Temple's bound with a proved gap for a 15-site piece of the square lattice in the Hubbard model

The sites, with one orbital each, lie on a square grid:

 1   2   3   4   5
 6   7       8   9  10
11  12  13      14  15

The 18 nearest-neighbour bonds are 1–2–3–4–5, 6–7, 8–9–10, 11–12–13, 14–15, 1–6, 2–7, 4–8, 5–9, 6–11, 7–12, 9–14 and 10–15. The Hamiltonian is H = −t Σ hᵢⱼ + U Σ nᵢ↑nᵢ↓, where hᵢⱼ = Σσ (c†ᵢσ cⱼσ + h.c.) hops along a bond. Here t = 1 and U = 2, so energies are in units of t.

With three electrons and total spin 1/2, this finite lattice model has 1,120 multiplets, with energies E₀ ≤ E₁ ≤ …. We bound E₀ from both sides, using only products of the Hamiltonian with vectors.

Bounds are rounded outwards: lower ones (including Temple's ρ) down, and upper ones (the mean energies) up. Differences and percentages come from the printed numbers.

Temple's inequality says that a state with mean energy m and variance σ² gives E₀ ≥ m − σ²/(ρ − m), provided that m < ρ ≤ E₁. It follows from ⟨(H − E₀)(H − ρ)⟩ ≥ 0. A Ritz value for E₁ is an upper bound, so it can't serve as ρ. But the repulsion is positive, so no level Eⱼ falls as U grows, and at U = 0 all are known. The one-electron levels are ±2.5726, ±2.4588, ±1.6958, ±1.3095, ±0.8074, ±0.3054 and 0 (three times). Listing their occupations from the lowest up, the free doublets begin:

level | occupations | energy
E₀ | 21 | −7.6040
E₁ | 12 | −7.4902
E₂ | 201 | −6.8410
E₃–E₄ | 111 | −6.7272
E₅ | 021 | −6.6134

The free E₁ gives ρ = −7.491, but at U = 2 the best trial state has m = −7.369522, which is above it. So start from E₂ ≥ −6.842 and raise U in steps, with the start and the steps planned from the numerical low spectrum up to the final U. Eⱼ ≥ x means that at most j levels lie below x, so finding i of them in a window under x leaves at most j − i below the window, there and at all larger U. Residuals verify each value to 10⁻⁴ (<0.01 s in all, without the planning).

U | known | eigenvalues found below that | conclusion
2 | E₂ ≥ −6.842 | −7.2410 | E₁ ≥ −7.242

So ρ = −7.242 is valid at U = 2. The trial states are Lanczos vectors grown from the free ground doublet, which has Σ⟨nᵢ↑nᵢ↓⟩ = 0.008 + 0.018 + 3×0.003 + 0.009 + 2×0.006 + 0.025 + 0.034 + 0.027 + 0.007 + 0.012 + 0.0003 + 0.001 ≈ 0.162, and so m ≈ −7.6040 + 2×0.162. The tridiagonal matrix begins with −7.28, 0.14, −0.99, −2.20, −1.86 on its diagonal and 0.74, 2.62, 2.56, 2.09 beside it. Lehmann's bound is Temple's for the vector of the same Krylov space that makes it highest. Widths are shares of the 0.0895 that m gains in all.

Lanczos steps | m ≥ E₀ | σ² | ρ − m | Temple | width | Lehmann | width
0 | −7.280 | 0.543 | 0.038 | −21.6 | 16000% | −21.6 | 16000%
1 | −7.35248 | 0.0660 | 0.11048 | −7.95 | 668% | −7.89 | 601%
2 | −7.3645 | 0.0144 | 0.1225 | −7.49 | 140% | −7.459 | 106%
3 | −7.368 | 0.00395 | 0.126 | −7.400 | 36% | −7.392 | 27%
4 | −7.3690 | 0.00103 | 0.1270 | −7.3772 | 9.2% | −7.3750 | 6.7%
6 | −7.3694 | 0.000276 | 0.1274 | −7.3716 | 2.5% | −7.3706 | 1.3%
8 | −7.369503 | 0.000075 | 0.127503 | −7.37010 | 0.67% | −7.36979 | 0.32%
10 | −7.369522 | 0.0000188 | 0.127522 | −7.36967 | 0.17% | −7.369591 | 0.077%

Taking E₀ ≈ −7.369522, after two steps the upper bound is off by 0.0050 and Temple's by 0.12. The inequality allows the admixed states to sit at ρ, 0.128 above E₀, while their typical excitation energy σ²/(m − E₀) is 0.0144/0.0050 ≈ 2.9. Temple's last bound is −7.36967, and Lehmann's best gives −7.369591 ≤ E₀ ≤ −7.369522. This doublet is nondegenerate, with the next at least 0.127522 higher.